Is there a gap in a qutrit chain with the moves 01 ↔ 10, 02 ↔ 20 and 12 ↔ 21?

Each site of an infinite chain has the states |0⟩, |1⟩, |2⟩, and H = Σhᵢ, where hᵢ acts on 2 consecutive sites as P₁ + P₂ + P₃ + (1/2)P₄, with orthogonal projectors on
P₁: 2|01⟩ − |10⟩
P₂: |02⟩ − 2|20⟩
P₃: |12⟩ − |21⟩
P₄: |11⟩
Bound Δ, the infimum of the positive spectrum over all finite defects and domain walls between zero-energy states.

Lower bounds on the levels εₘ are rounded down.

The moves conserve the counts N(1) and N(2). Up to period 3, the repeating patterns on which no term acts are 0 and 2.

On 3 sites, h₁+h₂ splits the strings on which it acts into connected classes:
001 010 100 (and 2 more with this spectrum): [[4,−2,0], [−2,5,−2], [0,−2,1]]/5, eigenvalues 0, 3/5, 7/5
011 101 110: [[13,−4,0], [−4,10,−4], [0,−4,7]]/10, characteristic polynomial (x − 1)(100x² − 200x + 59), eigenvalues (10 − √41)/10, 1, (10 + √41)/10
012 021 102 120 201 210: [[13,−5,−4,0,0,0], [−5,7,0,0,−4,0], [−4,0,4,−4,0,0], [0,0,−4,13,0,−5], [0,−4,0,0,16,−4], [0,0,0,−5,−4,7]]/10, characteristic polynomial x(x − 2)(50x² − 100x + 33)², eigenvalues 0, (10 − √34)/10 (×2), (10 + √34)/10 (×2), 2
111: 1
112 121 211: [[2,−1,0], [−1,2,−1], [0,−1,2]]/2, characteristic polynomial (x − 1)(2x² − 4x + 1), eigenvalues (2 − √2)/2, 1, (2 + √2)/2
122 212 221: [[1,−1,0], [−1,2,−1], [0,−1,1]]/2, eigenvalues 0, 1/2, 3/2

Lower bounds. Let εₘ be the least nonzero level of m consecutive terms with open ends. Terms more than 1 apart commute, so their products are ≥ 0, and ‖h‖ ≤ 1. Squaring the block and adding its translates, as Knabe did, then gives Δ ≥ (mεₘ − 1)/(m − 1), which no length below makes positive. A semidefinite program also looks for a γ for which H² − γH splits into positive m-term pieces and positive distant products, so Δ ≥ γ.
m | largest matrix | εₘ ≥ | in the class of | unknowns in the program | γ | seconds
2 | 6 | 0.2928 | 112 | 4 | fails (≈ −0.14) | 0.03
3 | 12 | 0.1909 | 1122 | 40 | fails (≈ −0.0040) | 0.07
4 | 30 | 0.1339 | 11222 | 312 | none | 0.2
5 | 90 | 0.0919 | 012222 | – | not run | 0.07
6 | 210 | 0.0620 | 0012222 | – | not run | 0.3

Upper bounds. H maps a finite defect in such patterns only to other shapes and positions of it, and any positive level among these is at least Δ (z is the Bloch phase per step, tried at ±1). A search of hundreds of defects for low levels gave these examples:
- …000 1 000… only hops, in steps of 1. On it 5H = 5 − 2z − 2z⁻¹. At z = 1 this is 1/5.
- …222 1 222… only hops, in steps of 1. On it 2H = 2 − z − z⁻¹. Its rank is 0 at z = 1 but 1 at z = −1. So a band rises continuously from zero, as about 0.50 times the squared change in wave number.

Hence Δ = 0, and no block of any length could give a positive bound.